Weighted clusters for the SU(4) Heisenberg model on the body-centred tetragonal lattice, J = (1, 0.8)

SU(4) spins, each with four colours, sit on the infinite body-centred tetragonal lattice (square layers, each over the squares' centres of the last). Its 3D cell has one site (A), and A(0,0,1) is A shifted by (0,0,1) cells. Each cell's six bonds form two symmetry classes:
class 1, J₁ = 1: A–A(0,0,1), A–A(1,−1,0) (in a layer, making sheets)
class 2, J₂ = 0.8: A–A(1,0,0), A–A(0,1,0), A–A(1,0,1), A–A(0,1,1) (between layers, making a connected net)
H = Σ J Pᵢⱼ counts each bond once. Pᵢⱼ swaps two sites' colours. Bound the ground-state energy per site, e.

Bounds are rounded outwards (lower ones down, upper ones up), and a tiny safety margin can shift even round values. Unless stated otherwise, gaps and percentages come from the printed numbers.

Let p₁, p₂ be the means of ⟨P⟩ over each class. Then e = 2p₁ + 3.2 p₂. The contents of Young diagrams with at most four rows show 4p₁ ≥ −3 on a four-arm star (A, A(0,0,1), A(0,0,−1), A(1,−1,0), A(−1,1,0)) and 4p₁ + 8p₂ ≥ −3 on a twelve-arm star. Multiplying by 0.1 and 0.4 and summing gives e ≥ −1.5000.

Any state bounds e from above. These repeat a unit along the given cell vectors, perhaps with commuting or disjoint gates on top, so that interval arithmetic can evaluate them on the infinite lattice.
optimized unit | repeated by | e ≤
four unentangled spins | (1,1,1) (1,−1,1) (1,−1,−1) | 10⁻⁶
one 4-site cluster | (1,1,1) (1,−1,1) (1,−1,−1) | −0.3249
one 4-site cluster joined by two 2-site gates | (1,−1,1) (1,−1,−1) (0,2,1) | −0.3249

For Anderson's cluster bound, spread one cell's total couplings, 2 for p₁ and 3.2 for p₂, over the matching terms in a cluster, to make an operator W. Averaged over its symmetry copies, ⟨W⟩ = e in the ground state, so e ≥ λ for its lowest eigenvalue λ. The weights can be tuned, and other terms added with weights that cancel over equivalent places, since neither changes that average. These are five of 38 clusters tried with tuned weights, each the best trade-off of bound and simplicity in its size range, except IV, picked as a weaker contrast:
I, a triangle with two of its 22 neighbours: A, A(1,0,0), A(0,1,0), A(1,0,1), A(0,1,1)
II, a class-1 square with two of its 26 neighbours: A, A(0,0,1), A(1,−1,1), A(1,−1,0), A(0,−1,0), A(1,0,1)
III, A with seven of its twelve neighbours: A, A(0,0,−1), A(1,−1,0), A(−1,1,0), A(1,0,0), A(0,1,0), A(−1,0,−1), A(0,−1,−1)
IV, a class-2 square with four of its 26 neighbours: A, A(1,0,0), A(1,1,1), A(0,1,1), A(1,0,−1), A(2,−1,0), A(0,1,2), A(−1,2,1)
V, a triangle with seven of its 22 neighbours: A, A(1,0,0), A(0,1,0), A(0,0,−1), A(1,0,1), A(0,1,1), A(1,−1,0), A(−1,1,0), A(−1,0,−1), A(0,−1,−1)

The table has certified lower bounds on e, with the number of free weights in brackets. The gap is from a row's best bound to the best trial state's energy, relative to 1.6249, that state's depth below the infinite-temperature energy 1.3.
cluster | sites | bonds by class | equal weights | tuned weights | added pair terms | added three-site terms | gap | seconds
I | 5 | 4+4 | −3.4001 | none free | none free | none free | 189% | <0.1
II | 6 | 4+8 | −2.6001 | none free | none free | none free | 140% | <0.1
III | 8 | 5+12 | −2.6211 | −2.2510 (4) | none free | −2.2389 (11) | 118% | 0.7
IV | 8 | 4+4 | −3.6419 | none free | −3.5243 (1) | none free | 197% | 0.2
V | 10 | 8+16 | −2.4586 | −1.7863 (12) | −1.7662 (17) | not run | 89% | 8
On V, tuned weights close 32% of the gap from −2.4586 and added pair terms 0.94%. The 6 sites of II beat the 8 of IV by 0.9242.

Number the sites of V from 1 to 10. Each row's terms share its weight evenly.
for | terms | equal weight | mean in a ground state of that W | tuned weight
p₁ | 1–4 | 0.25 | −0.353 | 0.598
p₁ | 1–7, 1–8 | 0.5 | −0.359 | 1.241
p₁ | 2–3 | 0.25 | −0.210 | 0.048
p₁ | 2–5, 3–6 | 0.5 | −0.735 | 0.075
p₁ | 5–6 | 0.25 | −0.225 | 0.032
p₁ | 9–10 | 0.25 | −0.926 | 0.006
p₂ | 1–2, 1–3 | 0.4 | −0.322 | 1.012
p₂ | 1–5, 1–6 | 0.4 | −0.317 | 1.044
p₂ | 1–9, 1–10 | 0.4 | −0.323 | 1.03
p₂ | 2–4, 3–4 | 0.4 | −0.171 | 0.038
p₂ | 2–7, 3–8 | 0.4 | −0.756 | 0.032
p₂ | 4–9, 4–10 | 0.4 | −0.757 | 0.017
p₂ | 5–7, 6–8 | 0.4 | −0.895 | 0.015
p₂ | 7–10, 8–9 | 0.4 | −0.167 | 0.012
Equal weights let p₂ be −0.895 on 5–7 but −0.167 on the equivalent 7–10. Tuning gives these two terms the weights 0.0075 and 0.0060, and both means become −0.255 in a mixture of the tuned W's lowest states. For the Young diagrams [4,3,2,1], [4,4,1,1], [3,3,3,1], [5,3,1,1], [5,2,2,1], W's lowest levels are −1.7868, −1.7861, −1.7860, −1.7785, −1.7666, and no other sector goes below the least of them. With these rounded weights, interval Cholesky factorization proves W ≥ −1.7869, so e ≥ −1.7869. The table's −1.7863 comes from a separate certificate, with the weights tuned to seven decimals.

That optimum still tells apart operators that the lattice makes equivalent. Added terms equalize the sets (a) and (b) in turn, each the best of up to four tried, using four of the five further free weights.
set | added terms | mean just before its turn | weight
(a) | P on 2–6, 3–5 | 0.771 | 0.035
(a) | P on 4–7, 4–8 | 0.098 | −0.035
(b) | P on 2–8, 3–7 | 0.521 | 0.02
(b) | P on 4–5, 4–6 | 0.213 | −0.012
(b) | P on 5–8, 6–7 | 0.348 | 0
(b) | P on 7–9, 8–10 | 0.160 | −0.008
The 14 earlier weights are now 0.671, 1.247, 0.029, 0.037, 0.01, 0.006, 0.998, 1.09, 1.061, 0.015, 0.029, −0.006, 0.004, 0.009. With this rounding, W ≥ −1.7664, so e ≥ −1.7664, a gain of 0.0205. With unrounded weights, the two steps bring 83% and 17% of the gain. The table's −1.7662 comes from a separate certificate, with all 17 free weights tuned to seven decimals.

No cluster here improves on the −1.5000 worked out above. So −1.5000 ≤ e ≤ −0.3249, which is 0.3249 to 1.5000 below the unentangled state's 0.
uncertified mean | optimum of cluster V | best trial state | difference × coefficient in e
p₁ | −0.4460 | −0.0625 | 0.7670
p₂ | −0.2732 | −0.0625 | 0.6742
The last column adds up to 1.4412, which differs from cluster V's gap of 1.4413 owing to rounding.

Retuning cluster III, without added terms, at other values of J₂ gives these bounds, beside its uncertified means:
J₂ | e ≥ | p₁ | p₂
0.2 | −1.8194 | −0.99 | 0.19
0.4 | −1.7344 | −0.86 | −0.01
0.6 | −1.8989 | −0.53 | −0.35
1 | −2.6323 | −0.36 | −0.48
1.2 | −3.0157 | −0.35 | −0.48
1.6 | −3.7870 | −0.35 | −0.48
Used as a trial state at another J₂, the original ground state has energy e + (4p₂)(J₂ − 0.8), which can't be below that row's bound. Since e ≤ −0.3249, J₂ = 0.2 gives p₂ ≤ (−1.8194 + 0.3249)/(−2.4) ≤ 0.623.